Handy–Bessis bounds for the asymmetric double well x⁸ − 0.25x⁴ − 3x³ − 2x²

A particle on the whole line has H = p² + V, with V = x⁸ − 0.25x⁴ − 3x³ − 2x² and ħ = 2m = 1. V has a local minimum of −4.64 at x ≈ 1.11; a local minimum of −0.140 at x ≈ −0.460; a local maximum of 0 at x = 0. Bound the lowest level, E₀.

Bounds, including derived ones, are rounded outwards (lower ones down, upper ones up). Widths come from the printed numbers.

The lowest state has no node, so μₜ = ∫xᵗψ dx are the moments of a positive measure. For a test function h, (H − E)h = R with
  R = −h″ + (x⁸ − 0.25x⁴ − 3x³ − 2x² − E)h.
At E = E₀, ∫Rψ dx = 0. Taking h = xᵗ gives
  μₜ₊₈ − 0.25μₜ₊₄ − 3μₜ₊₃ − 2μₜ₊₂ − Eμₜ − t(t − 1)μₜ₋₂ = 0
With μ₀ = 1, in terms of E, μ₁, μ₂, μ₃, μ₄, μ₅, μ₆ and μ₇,
  μ₈ = E + 2μ₂ + 3μ₃ + 0.25μ₄
  μ₉ = Eμ₁ + 2μ₃ + 3μ₄ + 0.25μ₅
  μ₁₀ = 2 + Eμ₂ + 2μ₄ + 3μ₅ + 0.25μ₆
  μ₁₁ = 6μ₁ + Eμ₃ + 2μ₅ + 3μ₆ + 0.25μ₇

Their Hankel matrix must be positive. For instance,
  μ₆μ₈ − μ₇² = Eμ₆ + 2μ₂μ₆ + 3μ₃μ₆ + 0.25μ₄μ₆ − μ₇² ≥ 0
Where that fails, some h has R > 0, which the integral above forbids at E₀. At E = −1.7,
  h = x⁶ − 5x⁴ − 2x³ + 6x² + 2x + 8.7
  h″ = 30x⁴ − 60x² − 12x + 12
  R = x¹⁴ − 5x¹² − 2x¹¹ + 5.75x¹⁰ − x⁹ + 7.95x⁸ + 15.5x⁷ + 16.2x⁶ − 14.5x⁵ − 58.675x⁴ − 33.5x³ + 52.8x² + 15.4x + 2.79
R is positive, with minimum 0.67 at x ≈ 1.10. As h > 0 too, the local energy E + R/h exceeds E, and E₀ > −1.7 (Barta).
At E = 2,
  h = x⁶ − 10x⁴ + 40x² − 44
  h″ = 30x⁴ − 120x² + 80
  R = x¹⁴ − 10x¹² + 39.75x¹⁰ − 3x⁹ − 43.5x⁸ + 30x⁷ + 8x⁶ − 120x⁵ − 79x⁴ + 132x³ + 128x² + 8
R is positive, with minimum 8.0 at x = 0. Here h changes sign at x ≈ ±1.30. Kept only where h < 0, so that hR < 0, the test function is a trial state of energy below E, so E₀ < 2.
The table has the best bounds found as more moments are used, each with an exactly checked h. Diagonalization guides the search for E. The interval's width is relative to the first excitation energy, E₁ − E₀ ≈ 3.22.

moments up to | matrix size | E₀ | width | seconds
x⁸ | 5 | ≥ −4.7 | — | 0.01
x¹⁰ | 6 | ≥ −4.7 | — | 0.02
x¹² | 7 | ≥ −3.4 | — | 0.02
x¹⁴ | 8 | [−1.3, 1.4] | 0.84 | 0.02
x¹⁶ | 9 | [−0.9, 0.7] | 0.50 | 0.03
x²⁰ | 11 | [−0.41, −0.01] | 0.12 | 0.04
x²⁴ | 13 | [−0.27, −0.186] | 0.026 | 0.06
x²⁸ | 15 | [−0.2208, −0.205] | 0.0049 | 0.1
x³² | 17 | [−0.2185, −0.2157] | 8.7×10⁻⁴ | 0.1
x⁴⁰ | 21 | [−0.21649, −0.216400] | 2.8×10⁻⁵ | 0.3

Any positive factor may multiply both the measure and the test function, which changes the recursion. With moments up to x²⁰, and factors scaled to the diagonalized state's size:

factor | E₀ | width
exp(−0.2x²) | [−0.44, −0.08] | 0.11
exp(−0.4x²) | [−0.46, −0.12] | 0.11
exp(−x²) | [−0.34, −0.05] | 0.090
exp(−0.1x⁴) | [−0.33, −0.176] | 0.048
exp(−0.2x⁴) | [−0.257, −0.195] | 0.019
exp(−0.5x⁴) | [−0.226, −0.2145] | 0.0036

With the factor exp(−0.5x⁴),
  R = −h″ + 4x³h′ + (x⁸ − 4x⁶ − 0.25x⁴ − 3x³ + 4x² − E)h
  μₜ₊₈ − 4μₜ₊₆ − 0.25μₜ₊₄ − 3μₜ₊₃ + 4(t + 1)μₜ₊₂ − Eμₜ − t(t − 1)μₜ₋₂ = 0
At E = −0.3,
  h = x⁶ + 4x⁵ + 6x⁴ + x³ + 3x² + 17.6x + 23
  h′ = 6x⁵ + 20x⁴ + 24x³ + 3x² + 6x + 17.6
  h″ = 30x⁴ + 80x³ + 72x² + 6x + 6
  R = x¹⁴ + 4x¹³ + 2x¹² − 15x¹¹ − 21.25x¹⁰ + 9.6x⁹ + 25.5x⁸ + 7.35x⁷ + 24.55x⁶ + 3.8x⁵ − 50.75x⁴ − 7.9x³ + 20.9x² − 0.72x + 0.9
R is positive, with minimum 0.49 at x ≈ 0.795. Also h > 0, so E₀ > −0.3.
At E = 0.4,
  h = x⁶ − x⁵ − 3x⁴ + x² − 6x − 7
  h′ = 6x⁵ − 5x⁴ − 12x³ + 2x − 6
  h″ = 30x⁴ − 20x³ − 36x² + 2
  R = x¹⁴ − x¹³ − 7x¹² + 4x¹¹ + 12.75x¹⁰ − 8.75x⁹ + 20.75x⁸ + 9x⁷ − 32.65x⁶ − 1.1x⁵ + 2.95x⁴ − 7x³ + 7.6x² + 2.4x + 0.8
R is positive, with minimum 0.63 at x ≈ −0.132. Here h changes sign at x ≈ −1.12 and 2.42, so E₀ < 0.4.

moments up to | E₀ with this factor | width | seconds
x⁸ | ≥ −33.4 | — | 0.02
x¹⁰ | [−5.0, 1.8] | 2.1 | 0.02
x¹² | [−1.0, 1.3] | 0.71 | 0.02
x¹⁴ | [−0.27, 0.23] | 0.16 | 0.03
x¹⁶ | [−0.248, −0.06] | 0.058 | 0.03
x²⁰ | [−0.226, −0.2145] | 0.0036 | 0.05
x²⁴ | [−0.21671, −0.21599] | 2.2×10⁻⁴ | 0.07
x²⁸ | [−0.216449, −0.216390] | 1.8×10⁻⁵ | 0.1
x³² | [−0.2164315, −0.2164278] | 1.1×10⁻⁶ | 0.2
x⁴⁰ | [−0.21642847, −0.21642844] | 9.3×10⁻⁹ | 0.3

E₀ is concave in the coefficient of x⁸ in V, with slope ⟨x⁸⟩. The same method gives E₀ ≥ −0.2566281 at 0.97 and E₀ ≥ −0.1783673 at 1.03. The chords to E₀ ≤ −0.21642844 at 1 put ⟨x⁸⟩ in [1.268, 1.340], and diagonalization gives 1.303.

Perturbation theory about the oscillator 4x², whose lowest state is exp(−x²), multiplies that state by 1 + h₁ + h₂ + …, with
  h₁ = (576x + 873x² + 384x³ − 186x⁴ − 112x⁶ − 48x⁸)/1536
Its partial sums, of the terms as rounded, compare with the best bounds on E₀ as follows.

order | energy term | sum | (sum − nearer bound)/(E₁ − E₀)
0 and 1 | 221/256 ≈ 0.863 | 0.863 | 0.34
2 | ≈ −1.737 | −0.874 | −0.20
3 | ≈ 36.207 | 35.333 | 11

Let E* be the lowest level for V = x⁸ − 0.25x⁴ − 1.5x³ − 2x². With test functions exp(−0.5x⁴) h,
  R = −h″ + 4x³h′ + (x⁸ − 4x⁶ − 0.25x⁴ − 1.5x³ + 4x² − E)h
  μₜ₊₈ − 4μₜ₊₆ − 0.25μₜ₊₄ − 1.5μₜ₊₃ + 4(t + 1)μₜ₊₂ − Eμₜ − t(t − 1)μₜ₋₂ = 0
  μ₈ = E − 4μ₂ + 1.5μ₃ + 0.25μ₄ + 4μ₆
  μ₉ = Eμ₁ − 8μ₃ + 1.5μ₄ + 0.25μ₅ + 4μ₇
  μ₁₀ = 2 + 4E − 16μ₂ + Eμ₂ + 6μ₃ − 11μ₄ + 1.5μ₅ + 16.25μ₆
At E = 0.1,
  h = x⁴ − 0.4x² + 0.7x + 3.2
  h′ = 4x³ − 0.8x + 0.7
  h″ = 12x² − 0.8
  R = x¹² − 4.4x¹⁰ + 0.7x⁹ + 4.55x⁸ − 4.3x⁷ + 7.3x⁶ + 0.425x⁵ − 6.75x⁴ + 0.8x³ + 0.84x² − 0.07x + 0.48
R is positive, with minimum 0.21 at x ≈ 0.790. Also h > 0, so E* > 0.1.
At E = 0.6,
  h = x⁶ − x⁵ − 3.3x⁴ + 0.5x³ + 2.7x² − 4.3x − 9.4
  h′ = 6x⁵ − 5x⁴ − 13.2x³ + 1.5x² + 5.4x − 4.3
  h″ = 30x⁴ − 20x³ − 39.6x² + 3x + 5.4
  R = x¹⁴ − x¹³ − 7.3x¹² + 4.5x¹¹ + 15.65x¹⁰ − 7.55x⁹ + 10.125x⁸ − 1.975x⁷ − 30.425x⁶ + 5.625x⁵ + 13.18x⁴ − 0.6x³ + 0.38x² − 0.42x + 0.24
R is positive, with minimum 0.19 at x ≈ 0.188. Here h changes sign at x ≈ −1.37 and 2.37, so E* < 0.6.
Moments up to x⁴⁰ put E* in [0.36259034, 0.36259036], and E* − E₀ in [0.57901878, 0.57901883].